Quantum Max Cut on a graph with 7 vertices and 13 edges

On 7 qubits, hᵢⱼ = (1 − SWAPᵢⱼ)/2 projects on a singlet. Bound the top eigenvalue λ of Σ hᵢⱼ over the 13 edges 1–2, 1–3, 2–3, 2–4, 2–7, 3–4, 3–6, 3–7, 4–5, 4–6, 5–6, 5–7, 6–7.

Bounds are rounded outwards (lower ones down, upper ones up). Percentages come from the printed bounds, and the share of λ that the matching achieves is rounded down.

Any state's score bounds λ from below. A maximum cut, {1,4,6,7} | {2,3,5}, misses 2–3, 4–6, 6–7, and scores 10/2 as a product state. Singlets on the matching 2–7, 3–6, 4–5 leave 1/4 on the other edges, and score 3 + 10/4 = 5.5.

From above, a star of d edges has Σh ≤ (d+1)/2, so the positive parts of 2⟨h⟩ − 1 form a fractional matching. Its dual, yᵢ + yⱼ ≥ 1 with y = 1/2 on every vertex, gives λ ≤ (13 + 3.5)/2 = 8.25.

Squares of Hermitian operators are nonnegative, and expand by h² = h and {hᵢⱼ, hᵢₖ} = (hᵢⱼ + hᵢₖ − hⱼₖ)/2. Images are under (4 7).
  (6 − 3(h₁₂ + h₂₄ + h₂₇) − 2h₂₃)² = 36 − 15(h₁₂ + h₂₄ + h₂₇) − 11h₂₃ − 3(h₁₃ + h₃₄ + h₃₇) − 4.5(h₁₄ + h₁₇ + h₄₇), weight 8
  (3 − (h₁₃ + h₃₄ + h₃₇) − 2h₃₆)² = 9 − 3(h₁₃ + h₃₄ + h₃₇) − 5h₃₆ − 0.5(h₁₄ + h₁₇ + h₄₇) − (h₁₆ + h₄₆ + h₆₇), weight 33
  (8 − 3(h₂₄ + h₃₄) − 4(h₄₅ + h₄₆))² = 64 − 22.5(h₂₄ + h₃₄) − 28(h₄₅ + h₄₆) − 4.5h₂₃ − 6(h₂₅ + h₂₆ + h₃₅ + h₃₆) − 8h₅₆, weight 4, 2 images
  (5 − 3(h₄₅ + h₅₇) − 2h₅₆)² = 25 − 13.5(h₄₅ + h₅₇) − 10h₅₆ − 3(h₄₆ + h₆₇) − 4.5h₄₇, weight 3
  (3 − 2(h₁₂ + h₁₃ + h₂₃))² = 9 − 6(h₁₂ + h₁₃ + h₂₃), weight 15
  (3 − 2(h₄₅ + h₄₆ + h₅₆))² = 9 − 6(h₄₅ + h₄₆ + h₅₆), weight 10, 2 images
The weighted sum is ≥ 0, with constant 8×36 + 33×9 + 2×4×64 + 3×25 + 15×9 + 2×10×9 = 1487. Dropping non-edges, each coefficient of −h should reach 213:
  1–2: 8×15 + 15×6 = 210, short by 3
  1–3: 8×3 + 33×3 + 15×6 = 213
  2–3: 8×11 + 2×4×4.5 + 15×6 = 214
  2–4, 2–7: 8×15 + 4×22.5 = 210, short by 3 each
  3–4, 3–7: 8×3 + 33×3 + 4×22.5 = 213
  3–6: 33×5 + 2×4×6 = 213
  4–5, 5–7: 4×28 + 3×13.5 + 10×6 = 212.5, short by 0.5 each
  4–6, 6–7: 33×1 + 4×28 + 3×3 + 10×6 = 214
  5–6: 2×4×8 + 3×10 + 2×10×6 = 214
Since h ≤ 1, λ ≤ (1487 + 10)/213 < 7.0282.

Diagonalization certifies 6.55828 ≤ λ ≤ 6.55829. Measured from the lower end, the stars are 26% off and these squares 7.2%. At level k of a hierarchy, a semidefinite program finds the best sum of squares of degree-k polynomials in Paulis or swaps:
  Pauli level 1 (16 moments): λ ≤ 8.9533, 37% off
  swap level 1 (81 moments): λ ≤ 6.6592, 1.5% off
  Pauli level 2 (81 moments): λ ≤ 6.6255, 1.0% off
  swap level 2 (141 moments, 0.6 s): λ ≤ 6.55829, <0.001% off

Uncertified ⟨h⟩ at swap level 1 (in brackets, the top eigenstate), for one edge of each symmetry class: 0.62 (0.56) on 1–2, 0.71 (0.68) on 1–3, 0.11 (0.13) on 2–3, 0.65 (0.67) on 2–4, 0.49 (0.51) on 3–4, 0.53 (0.61) on 3–6, 0.68 (0.70) on 4–5, 0.33 (0.18) on 4–6, 0.37 (0.45) on 5–6. The relaxation puts 7.638 on the 21 pairs within {1…7}, where a total spin ≥ 1/2 allows (7 − 1)(7 + 3)/8 = 7.5. That constraint alone gives 6.6005, closing 58% of the gap.

Total spin 7/2 scores 0. For each lower total spin S, the top eigenvalue, and its bound from swap level 1 with ⟨hS²⟩ = S(S+1)⟨h⟩ imposed:
  S = 5/2, irrep [6,1], dimension 7 − 1 = 6: x/2 ≈ 3.207, where x² − 10x + 23 = 0; bound 3.208
  S = 3/2, irrep [5,2], dimension 21 − 7 = 14: 5.378; bound 5.394
  S = 1/2, irrep [4,3], dimension 35 − 21 = 14: 6.558; bound 6.581
Only S = 1/2 has a bound reaching λ.

By the printed squares alone, the matching achieves 5.5/7.0282 ≥ 78.2% of λ.